A lower bound worked in full for 1,3,5-triazine (C₃H₃N₃), (4e, 4o)

The model geometry is planar D3h, with these bond lengths in Å: C1–N1, C1–N3, C2–N1, C2–N2, C3–N2, C3–N3 1.32; C1–H1, C2–H2, C3–H3 1.08. Angle: N3–C1–N1 125°. H is the Coulomb Hamiltonian of 4 electrons in the 4 natural orbitals of a ¹A₁ CASSCF/cc-pVDZ solution, with 19 inner orbitals (11 a₁, 1 b₁, 7 b₂) kept full.

Orbitals (C2v labels; main atomic weights):
1 (b₁): π(C1–N1, C1–N3); N1/N3 2p 48%, C1 2p 42%
2 (a₂): π(C2–N1, C3–N3); N1/N3 2p 59%, C2/C3 2p 40%
3 (a₂): π*(C2–N1, C3–N3); C2/C3 2p 58%, N1/N3 2p 40%
4 (b₁): π*(C1–N1, C1–N3); C1 2p 56%, N1/N3 2p 39%

With E_pq = Σ_σ a†_pσ a_qσ, and leaving out the constant energy of the nuclei and inner orbitals, H = Σ h_pq E_pq + ½ Σ (pq|rs)(E_pq E_rs − δ_qr E_ps). The integrals below, rounded to whole millihartrees (mEh), define this finite model, whose lower bounds say nothing about the continuum. Those not related to them by permutation symmetry are zero.
h₁₁ = −1480, h₂₂ = −1385, h₃₃ = −1037, h₄₄ = −1121, h₁₄ = 11, h₂₃ = 121
(11|11) = 397, (22|22) = 359, (33|33) = 364, (44|44) = 459, (11|22) = 333, (11|33) = 318, (11|44) = 417, (22|33) = 352, (22|44) = 341, (33|44) = 324
(12|12) = 76, (13|13) = 56, (14|14) = 96, (23|23) = 87, (24|24) = 70, (34|34) = 52
(11|14) = −31, (11|23) = −72, (12|13) = −63, (12|24) = 69, (12|34) = −57, (13|24) = −58, (13|34) = 51, (14|22) = 42, (14|23) = −13, (14|33) = 43, (14|44) = −46, (22|23) = −35, (23|33) = −14, (23|44) = −84, (24|34) = −57

Enclose its lowest singlet energy E by a trial state and a certificate short enough to check.

Energy bounds are rounded outwards (lower ones down, upper ones up), and floors on eigenvalues and the certificate's constant are rounded down. Gaps come from the printed energies.

The determinant Φ with occupations |2200⟩ has E₀ = 2h₁₁ + 2h₂₂ + (11|11) + (22|22) + 4(11|22) − 2(12|12) = −3794. These orthogonal functions have its spin:
E₃₁E₄₂Φ, with squared norm 4 and coupling to Φ 4(13|24) − 2(14|23) = −206
E₃₂²Φ/2, with coupling to Φ (23|23) = 87, lies −2h₂₂ + 2h₃₃ − (22|22) + (33|33) − 4(11|22) + 4(11|33) + 2(12|12) − 2(13|13) = 681 above it
E₄₁²Φ/2, with coupling to Φ (14|14) = 96
E₄₂²Φ/2, with coupling to Φ (24|24) = 70
E₃₁²Φ/2, with coupling to Φ (13|13) = 56
On Φ and these, H − E₀ has the lower triangle [0; −206, 3306; 87, 140, 681; 96, 140, 0, 824; 70, −118, 52, 76, 924; 56, −118, 76, 52, 0, 907]. The coefficients 1, 0.07, −0.13, −0.12, −0.05, −0.03 give E ≤ −3794 − 43.183/1.0543 ≤ −3834.95. Full CI, which is numerically exact, gives E ≤ −3839.601, so the correlation energy E₀ − E is 45.601 mEh.

On 4 electrons, H is a sum over pairs of K = (h + h′)/3 + v, where h and h′ act on the pair's two electrons and v is their repulsion. A singlet has on average 3 singlet and 3 triplet pairs. Each costs at least K's lowest eigenvalue for its spin (the D condition). The normalized pair 11 has 2×(−1480)/3 + 397 = −589.7, and 12 has (−1480 − 1385)/3 + 333 ± 76. Here are K's blocks, as rounded lower triangles, each with a floor on its eigenvalues that was proved by exact elimination.
Singlet 11, 14, 22, 23, 33, 44: [−589.7; −38.7, −354.0; 76.0, 97.6, −564.3; −89.1, −115.0, 7.5, −368.3; 56.0, 72.1, 87.0, 37.2, −327.3; 96.0, −59.9, 70.0, −80.6, 52.0, −288.3] ≥ −715.2
Singlet 12, 13, 24, 34: [−546.0; −94.7, −465.0; 114.7, −70.0, −424.3; −71.0, 97.7, −100.7, −343.3] ≥ −631.8
Triplet 12, 13, 24, 34: [−698.0; 31.3, −577.0; 23.3, −44.0, −564.3; −45.0, 4.3, 13.3, −447.3] ≥ −721.3
Triplet 14, 23: [−546.0; 1.0, −542.3] ≥ −546.3
So E ≥ −3×715.2 − 3×721.3 = −4309.5, a gap of 1030% of the correlation energy.

Holes give the Q condition. The full shell has the Fock elements F₁₁ = −1480 + 397 + 2×333 − 76 + 2×318 − 56 + 2×417 − 96 = 825, F₂₂ = −1385 + 359 + 2×333 − 76 + 2×352 − 87 + 2×341 − 70 = 793, F₃₃ = −1037 + 364 + 2×318 − 56 + 2×352 − 87 + 2×324 − 52 = 1120, F₄₄ = −1121 + 459 + 2×417 − 96 + 2×341 − 70 + 2×324 − 52 = 1284, F₁₄ = −16 and F₂₃ = −120, and the energy tr(h + F) = −1001. Its 4 holes have −F for h and the same repulsion, and form 3 singlet and 3 triplet pairs.
Singlet 11, 14, 22, 23, 33, 44: [−153.0; −36.3, −190.0; 76.0, 97.6, −169.7; −89.1, −115.0, 7.1, −198.7; 56.0, 72.1, 87.0, 36.8, −382.7; 96.0, −57.5, 70.0, −80.6, 52.0, −397.0] ≥ −522.9
Singlet 12, 13, 24, 34: [−130.3; −95.0, −274.3; 116.3, −70.0, −281.3; −71.0, 99.3, −101.0, −425.3] ≥ −495.3
Triplet 12, 13, 24, 34: [−282.3; 31.0, −386.3; 21.7, −44.0, −421.3; −45.0, 2.7, 13.0, −529.3] ≥ −541.2
Triplet 14, 23: [−382.0; 1.0, −372.7] ≥ −382.2
So E ≥ −1001 − 3×522.9 − 3×541.2 = −4193.3, a gap of 776%.

Subtracting squares first does better. Let γ_pq = ⟨E_pq⟩ and Γ_pq,rs = Σ_στ ⟨a†_pσ a†_qτ a_sτ a_rσ⟩ = Γ_qp,sr = Γ_rs,pq in a real state, so that ⟨H⟩ = Σ h_pq γ_pq + ½ Σ (pr|qs) Γ_pq,rs. ‖B‖² is ⟨B†B⟩ summed over any spin components, P†_pq = a†_p↑a†_q↓ + a†_q↑a†_p↓ (one term if p = q), and σ_pq = a†_p σ a_q with Pauli's matrices.
s₁ = ‖P†₁₂ − 0.68P†₁₃ + 0.49P†₂₄ − 0.14P†₃₄‖² = 3.4442 − 1.4624γ₁₁ − 1.2401γ₂₂ − 0.482γ₃₃ − 0.2597γ₄₄ − 1.1704γ₁₄ + 1.4972γ₂₃ + Γ₁₂,₁₂ + Γ₁₂,₂₁ + 0.4624Γ₁₃,₁₃ + 0.4624Γ₁₃,₃₁ + 0.2401Γ₂₄,₂₄ + 0.2401Γ₂₄,₄₂ + 0.0196Γ₃₄,₃₄ + 0.0196Γ₃₄,₄₃ − 1.36Γ₁₂,₁₃ + 0.98Γ₁₂,₂₄ − 1.36Γ₁₂,₃₁ − 0.28Γ₁₂,₃₄ + 0.98Γ₁₂,₄₂ − 0.28Γ₁₂,₄₃ − 0.6664Γ₁₃,₂₄ + 0.1904Γ₁₃,₃₄ − 0.6664Γ₁₃,₄₂ + 0.1904Γ₁₃,₄₃ − 0.1372Γ₂₄,₃₄ − 0.1372Γ₂₄,₄₃
s₂ = ‖P†₂₂ + 0.98P†₁₁ + 0.21P†₄₄ + 0.19P†₃₃‖² = 2.0406 − 0.9604γ₁₁ − γ₂₂ − 0.0361γ₃₃ − 0.0441γ₄₄ + 0.4802Γ₁₁,₁₁ + 0.5Γ₂₂,₂₂ + 0.01805Γ₃₃,₃₃ + 0.02205Γ₄₄,₄₄ + 0.98Γ₁₁,₂₂ + 0.1862Γ₁₁,₃₃ + 0.2058Γ₁₁,₄₄ + 0.19Γ₂₂,₃₃ + 0.21Γ₂₂,₄₄ + 0.0399Γ₃₃,₄₄
s₃ = ‖P†₁₄ + 0.82P†₂₂ − 0.29P†₂₃ + 0.12P†₃₃‖² = 2.855 − γ₁₁ − 0.7565γ₂₂ − 0.0985γ₃₃ − γ₄₄ + 0.5452γ₂₃ + Γ₁₄,₁₄ + Γ₁₄,₄₁ + 0.3362Γ₂₂,₂₂ + 0.0841Γ₂₃,₂₃ + 0.0841Γ₂₃,₃₂ + 0.0072Γ₃₃,₃₃ + 1.64Γ₁₄,₂₂ − 0.58Γ₁₄,₂₃ − 0.58Γ₁₄,₃₂ + 0.24Γ₁₄,₃₃ − 0.4756Γ₂₂,₂₃ + 0.0984Γ₂₂,₃₃ − 0.0696Γ₂₃,₃₃
s₄ = ‖P†₁₁ − 0.83P†₂₃ − 0.33P†₁₄ + 0.13P†₄₄‖² = 2.6125 − 1.1089γ₁₁ − 0.6889γ₂₂ − 0.6889γ₃₃ − 0.1258γ₄₄ + 0.7458γ₁₄ + 0.5Γ₁₁,₁₁ + 0.1089Γ₁₄,₁₄ + 0.1089Γ₁₄,₄₁ + 0.6889Γ₂₃,₂₃ + 0.6889Γ₂₃,₃₂ + 0.00845Γ₄₄,₄₄ − 0.66Γ₁₁,₁₄ − 1.66Γ₁₁,₂₃ + 0.13Γ₁₁,₄₄ + 0.5478Γ₁₄,₂₃ + 0.5478Γ₁₄,₃₂ − 0.0858Γ₁₄,₄₄ − 0.2158Γ₂₃,₄₄
s₅ = ‖E₂₄ − 0.96E₁₃ + 0.23E₄₂ − 0.21E₃₁‖² = 0.0441γ₁₁ + 0.0529γ₂₂ + 0.9216γ₃₃ + γ₄₄ + 0.9657Γ₁₃,₃₁ + 1.0529Γ₂₄,₄₂ + 0.4032Γ₁₁,₃₃ − 0.8616Γ₁₂,₃₄ − 2.0166Γ₁₄,₃₂ + 0.46Γ₂₂,₄₄
s₆ = ‖E₂₁ + 0.86E₂₄ − 0.57E₄₃ − 0.18E₃₁‖² = 1.0324γ₁₁ + 0.3249γ₃₃ + 0.7396γ₄₄ + 1.72γ₁₄ + Γ₁₂,₂₁ + 0.0324Γ₁₃,₃₁ + 0.7396Γ₂₄,₄₂ + 0.3249Γ₃₄,₄₃ + 1.72Γ₁₂,₂₄ − 0.36Γ₁₂,₃₁ − 0.3096Γ₁₂,₃₄ − 1.14Γ₁₄,₂₃ + 0.2052Γ₁₄,₃₃ − 0.9804Γ₂₃,₄₄
s₇ = ‖E₂₃ + 0.9E₁₄ + 0.18E₃₂ + 0.17E₄₁‖² = 0.0289γ₁₁ + 0.0324γ₂₂ + γ₃₃ + 0.81γ₄₄ + 0.8389Γ₁₄,₄₁ + 1.0324Γ₂₃,₃₂ + 0.306Γ₁₁,₄₄ + 0.664Γ₁₂,₄₃ + 1.8612Γ₁₃,₄₂ + 0.36Γ₂₂,₃₃
s₈ = ‖σ₁₄ − 0.89σ₂₃ + 0.21σ₃₂ − 0.21σ₄₁‖² = 0.1323γ₁₁ + 0.1323γ₂₂ + 2.3763γ₃₃ + 3γ₄₄ − 2.0882Γ₁₄,₁₄ − 1.0441Γ₁₄,₄₁ − 1.6724Γ₂₃,₂₃ − 0.8362Γ₂₃,₃₂ + 1.26Γ₁₁,₄₄ − 1.5876Γ₁₂,₃₄ − 0.7938Γ₁₂,₄₃ + 3.7364Γ₁₃,₂₄ + 1.8682Γ₁₃,₄₂ + 1.1214Γ₂₂,₃₃
s₉ = ‖σ₃₄ + 0.97σ₄₃ + 0.59σ₁₂ + 0.51σ₂₁‖² = 0.7803γ₁₁ + 1.0443γ₂₂ + 2.8227γ₃₃ + 3γ₄₄ − 1.2164Γ₁₂,₁₂ − 0.6082Γ₁₂,₂₁ − 3.8818Γ₃₄,₃₄ − 1.9409Γ₃₄,₄₃ − 1.8054Γ₁₁,₂₂ − 2.1646Γ₁₃,₂₄ − 4.3292Γ₁₃,₄₂ − 2.1694Γ₁₄,₂₃ − 4.3388Γ₁₄,₃₂ − 5.82Γ₃₃,₄₄
s₁₀ = ‖E₁₂ − 0.99E₄₃‖² = γ₂₂ + 0.9801γ₃₃ + Γ₁₂,₂₁ + 0.9801Γ₃₄,₄₃ − 1.98Γ₁₃,₂₄

In ⟨H⟩ − 78s₁ − 87.6s₂ − 81s₃ − 69s₄ − 45s₅ − 26s₆ − 43s₇ − 14.1s₈ − 9s₉ − 17s₁₀, these coefficients change:
constant: −3.4442×78 − 2.0406×87.6 − 2.855×81 − 2.6125×69 ≥ −858.93
γ₁₁: −1480 + 1.4624×78 + 0.9604×87.6 + 81 + 1.1089×69 − 0.0441×45 − 1.0324×26 − 0.0289×43 − 0.1323×14.1 − 0.7803×9 ≈ −1163.25
γ₂₂: −1385 + 1.2401×78 + 87.6 + 0.7565×81 + 0.6889×69 − 0.0529×45 − 0.0324×43 − 0.1323×14.1 − 1.0443×9 − 17 ≈ −1123.9
γ₃₃: −1037 + 0.482×78 + 0.0361×87.6 + 0.0985×81 + 0.6889×69 − 0.9216×45 − 0.3249×26 − 43 − 2.3763×14.1 − 2.8227×9 − 0.9801×17 ≈ −1109.22
γ₄₄: −1121 + 0.2597×78 + 0.0441×87.6 + 81 + 0.1258×69 − 45 − 0.7396×26 − 0.81×43 − 3×14.1 − 3×9 ≈ −1175.56
γ₁₄: 22 + 1.1704×78 − 0.7458×69 − 1.72×26 ≈ 17.11
γ₂₃: 242 − 1.4972×78 − 0.5452×81 ≈ 81.06
Γ₁₁,₁₁: 198.5 − 0.4802×87.6 − 0.5×69 ≈ 121.93
Γ₁₂,₁₂: 333 − 78 + 1.2164×9 ≈ 265.95
Γ₁₂,₂₁: 76 − 78 − 26 + 0.6082×9 − 17 ≈ −39.53
Γ₁₃,₁₃: 318 − 0.4624×78 ≈ 281.93
Γ₁₃,₃₁: 56 − 0.4624×78 − 0.9657×45 − 0.0324×26 ≈ −24.37
Γ₁₄,₁₄: 417 − 81 − 0.1089×69 + 2.0882×14.1 ≈ 357.93
Γ₁₄,₄₁: 96 − 81 − 0.1089×69 − 0.8389×43 + 1.0441×14.1 ≈ −13.86
Γ₂₂,₂₂: 179.5 − 0.5×87.6 − 0.3362×81 ≈ 108.47
Γ₂₃,₂₃: 352 − 0.0841×81 − 0.6889×69 + 1.6724×14.1 ≈ 321.23
Γ₂₃,₃₂: 87 − 0.0841×81 − 0.6889×69 − 1.0324×43 + 0.8362×14.1 ≈ 0.05
Γ₂₄,₂₄: 341 − 0.2401×78 ≈ 322.27
Γ₂₄,₄₂: 70 − 0.2401×78 − 1.0529×45 − 0.7396×26 ≈ −15.34
Γ₃₃,₃₃: 182 − 0.01805×87.6 − 0.0072×81 ≈ 179.84
Γ₃₄,₃₄: 324 − 0.0196×78 + 3.8818×9 ≈ 357.41
Γ₃₄,₄₃: 52 − 0.0196×78 − 0.3249×26 + 1.9409×9 − 0.9801×17 ≈ 42.83
Γ₄₄,₄₄: 229.5 − 0.02205×87.6 − 0.00845×69 ≈ 226.99
Γ₁₁,₁₄: −62 + 0.66×69 = −16.46
Γ₁₁,₂₂: 76 − 0.98×87.6 + 1.8054×9 ≈ 6.4
Γ₁₁,₂₃: −126 + 1.66×69 = −11.46
Γ₁₁,₃₃: 56 − 0.1862×87.6 − 0.4032×45 ≈ 21.54
Γ₁₁,₄₄: 96 − 0.2058×87.6 − 0.13×69 − 0.306×43 − 1.26×14.1 ≈ 38.08
Γ₁₂,₁₃: −144 + 1.36×78 = −37.92
Γ₁₂,₂₄: 138 − 0.98×78 − 1.72×26 = 16.84
Γ₁₂,₃₁: −126 + 1.36×78 + 0.36×26 = −10.56
Γ₁₂,₃₄: −116 + 0.28×78 + 0.8616×45 + 0.3096×26 + 1.5876×14.1 ≈ −24.95
Γ₁₂,₄₂: 84 − 0.98×78 = 7.56
Γ₁₂,₄₃: −26 + 0.28×78 − 0.664×43 + 0.7938×14.1 ≈ −21.52
Γ₁₃,₂₄: −114 + 0.6664×78 − 3.7364×14.1 + 2.1646×9 + 1.98×17 ≈ −61.56
Γ₁₃,₃₄: 102 − 0.1904×78 ≈ 87.15
Γ₁₃,₄₂: −26 + 0.6664×78 − 1.8612×43 − 1.8682×14.1 + 4.3292×9 ≈ −41.43
Γ₁₃,₄₃: 86 − 0.1904×78 ≈ 71.15
Γ₁₄,₂₂: 138 − 1.64×81 = 5.16
Γ₁₄,₂₃: −114 + 0.58×81 − 0.5478×69 + 1.14×26 + 2.1694×9 ≈ −55.65
Γ₁₄,₃₂: −116 + 0.58×81 − 0.5478×69 + 2.0166×45 + 4.3388×9 ≈ 22.98
Γ₁₄,₃₃: 102 − 0.24×81 − 0.2052×26 ≈ 77.22
Γ₁₄,₄₄: −92 + 0.0858×69 ≈ −86.08
Γ₂₂,₂₃: −70 + 0.4756×81 ≈ −31.48
Γ₂₂,₃₃: 87 − 0.19×87.6 − 0.0984×81 − 0.36×43 − 1.1214×14.1 ≈ 31.09
Γ₂₂,₄₄: 70 − 0.21×87.6 − 0.46×45 ≈ 30.9
Γ₂₃,₃₃: −28 + 0.0696×81 ≈ −22.36
Γ₂₃,₄₄: −114 + 0.2158×69 + 0.9804×26 ≈ −73.62
Γ₂₄,₃₄: −168 + 0.1372×78 ≈ −157.3
Γ₂₄,₄₃: −114 + 0.1372×78 ≈ −103.3
Γ₃₃,₄₄: 52 − 0.0399×87.6 + 5.82×9 ≈ 100.88
Sharing each, unrounded, among its equal moments gives new integrals, and a new K.
Singlet 11, 14, 22, 23, 33, 44: [−531.63; −7.61, −435.54; 6.40, 3.65, −532.33; −8.10, −16.34, −3.15, −423.09; 21.54, 54.61, 31.09, 3.29, −379.81; 38.08, −56.83, 30.90, −52.06, 100.88, −329.74] ≥ −539.40
Singlet 12, 13, 24, 34: [−535.96; −10.73, −499.92; 15.05, −51.50, −459.55; −23.24, 82.00, −116.79, −361.36] ≥ −539.38
Triplet 12, 13, 24, 34: [−456.91; −0.17, −451.19; 1.79, −10.07, −428.88; −1.72, 5.15, −13.49, −447.02] ≥ −457.34
Triplet 14, 23: [−407.81; −39.32, −423.19] ≥ −455.57
So E ≥ −858.93 − 3×539.40 − 3×457.34 = −3849.15, a gap of 21%, and with the short trial state −3849.15 ≤ E ≤ −3834.95.

What each square buys, with the weights optimized afresh each time:
square | E ≥ with those up to it | E ≥ with all but it
s₁ | −4102 | −3987.5
s₂ | −3987.5 | −3980.3
s₃ | −3955.9 | −3911.6
s₄ | −3926.2 | −3897.3
s₅ | −3905.2 | −3888.4
s₆ | −3880.8 | −3886.0
s₇ | −3866.2 | −3876.0
s₈ | −3863.6 | −3860.1
s₉ | −3858.1 | −3863.4
s₁₀ | −3847.5 | −3858.1

A semidefinite program over all squares of aa, a†a† and a†a (DQG) certifies −3841.94 (a gap of 5.1%, in 0.03 s). Adding T1 and T2′, the sums of two squares of cubic operators whose three-electron terms cancel, gives −3839.615 (a gap of 0.031%, in 0.07 s).